Bound states of a network with three attractive vertices and three leads

The wires are AB, BC, CE, CG, EG, EH, FI, GJ, HJ of length 1; AD, DF, EF of length 2. Half-infinite leads start at C, G and I. A continuous ψ has the energy ∫ψ′² + Σαψ(vertex)², with α = −2 at F; α = −1 at B and I; α = 0 at C, E and G; α = 1 at A, D, H and J. Count the levels λ = −κ² below the continuum, and bound them.

Bounds on λ and κ are rounded outwards (lower ones down, upper ones up), and for the supersolution κ coth κℓ is rounded down and κ/sinh κℓ up. Percentages come from the printed bounds, and are rounded up.

For given vertex values, named after the vertices, the least energy is approached with ψ linear on the wires and nearly constant on the leads:

5A²/2 + B² + 3C² + 2D² + 7E²/2 + 3G² + 3H² + 3J² − 2AB − AD − 2BC − 2CE − 2CG − DF − EF − 2EG − 2EH − 2FI − 2GJ − 2HJ
= (5/2)(A − 2B/5 − D/5)² + (3/5)(B − 5C/3 − D/3)² + (11/6)(D − 2C/11 − 3F/11)² + 3(H − E/3 − J/3)² + (8/3)(J − E/8 − 3G/8)² + (21/8)(G − 8C/21 − 3E/7)² + (206/231)(C − 165E/103 − 21F/206)² + (73/206)(E − 133F/73)² − (193/146)(F + 146I/193)² + (146/193)I².

With one negative square, there is exactly one negative level.

Cutting every wire at its midpoint lowers all levels, and forcing ψ = 0 at a vertex's neighbours raises the lowest. Either way, each attractive vertex is left at the centre of a star, whose κ solves one equation.

vertex | cut star | pinned star
B | κ[2 tanh(κ/2)] = 1, κ ≤ 1.044 | unbound: Σ1/ℓ = 2 ≥ 1
F | κ[tanh(κ/2) + 2 tanh(κ)] = 2, κ ≤ 1.005 | unbound: Σ1/ℓ = 2 ≥ 2
I | κ[1 + tanh(κ/2)] = 1, κ ≤ 0.739 | unbound: Σ1/ℓ = 1 ≥ 1

So λ₁ ≥ −1.09. No pinned star binds, though the network does.

For given vertex values, the least energy plus κ²∫ψ² is a quadratic form. Its matrix Q has the diagonal α + κ×(leads) + Σκ coth κℓ and the off-diagonals −κ/sinh κℓ. At κ = 0.79, (κ coth κℓ, κ/sinh κℓ) is (1.199, 0.904) for ℓ = 1; (0.860, 0.340) for ℓ = 2. Rounded down and applied to (2, 4, 3, 7, 6, 54, 3, 3, 50, 2), Q gives

A: 3.059×2 − 0.904×4 − 0.340×7 = 0.122
B: 1.398×4 − 0.904×(2 + 3) = 1.072
C: 4.387×3 − 0.904×(4 + 6 + 3) = 1.409
D: 2.720×7 − 0.340×(2 + 54) = 0
E: 4.457×6 − 0.904×(3 + 3 + 3) − 0.340×54 = 0.246
F: 0.919×54 − 0.340×(7 + 6) − 0.904×50 = 0.006
G: 4.387×3 − 0.904×(3 + 6 + 2) = 3.217
H: 3.398×3 − 0.904×(6 + 2) = 2.962
I: 0.989×50 − 0.904×54 = 0.634
J: 3.398×2 − 0.904×(3 + 3) = 1.372

Such a positive vector with no negative row (a supersolution) makes Q positive semidefinite, so λ₁ ≥ −0.6241. In general Q has one negative pivot for each level below −κ². Take the pivots from A to J.

At κ = 0.785 they are 3.05, 1.13, 3.65, 2.66, 4.22, 0.838, 3.84, 3.18, 0.0014, 1.06, and at 0.784 the negative one is I's −0.0033, so −0.6163 ≤ λ₁ ≤ −0.6146.

Against that upper bound, κ² of the deepest cut star overstates the binding energy by at most 78%, and the supersolution, with κ set just above the numerical ground state's, overstates it by at most 1.6%.

With R the inverse of the zero-energy form's matrix, changing one α by −1/Rᵥᵥ makes that form singular, and a level passes through zero.

vertex | α | Rᵥᵥ | the count becomes
A | 1 | 376/73 | 2 for α < 303/376 ≈ 0.806
B | −1 | 26.68 | 2 for α < about −1.04
C | 0 | 8.363 | 2 for α < about −0.120
D | 1 | 60/73 | 2 for α < −13/60 ≈ −0.217
E | 0 | 206/73 | 2 for α < −73/206 ≈ −0.354
F | −2 | 0 | 1 for every α
G | 0 | 262/73 | 2 for α < −73/262 ≈ −0.279
H | 1 | 161/146 | 2 for α < 15/161 ≈ 0.0932
I | −1 | 193/146 | 2 for α < −339/193 ≈ −1.76
J | 1 | 175/146 | 2 for α < 29/175 ≈ 0.166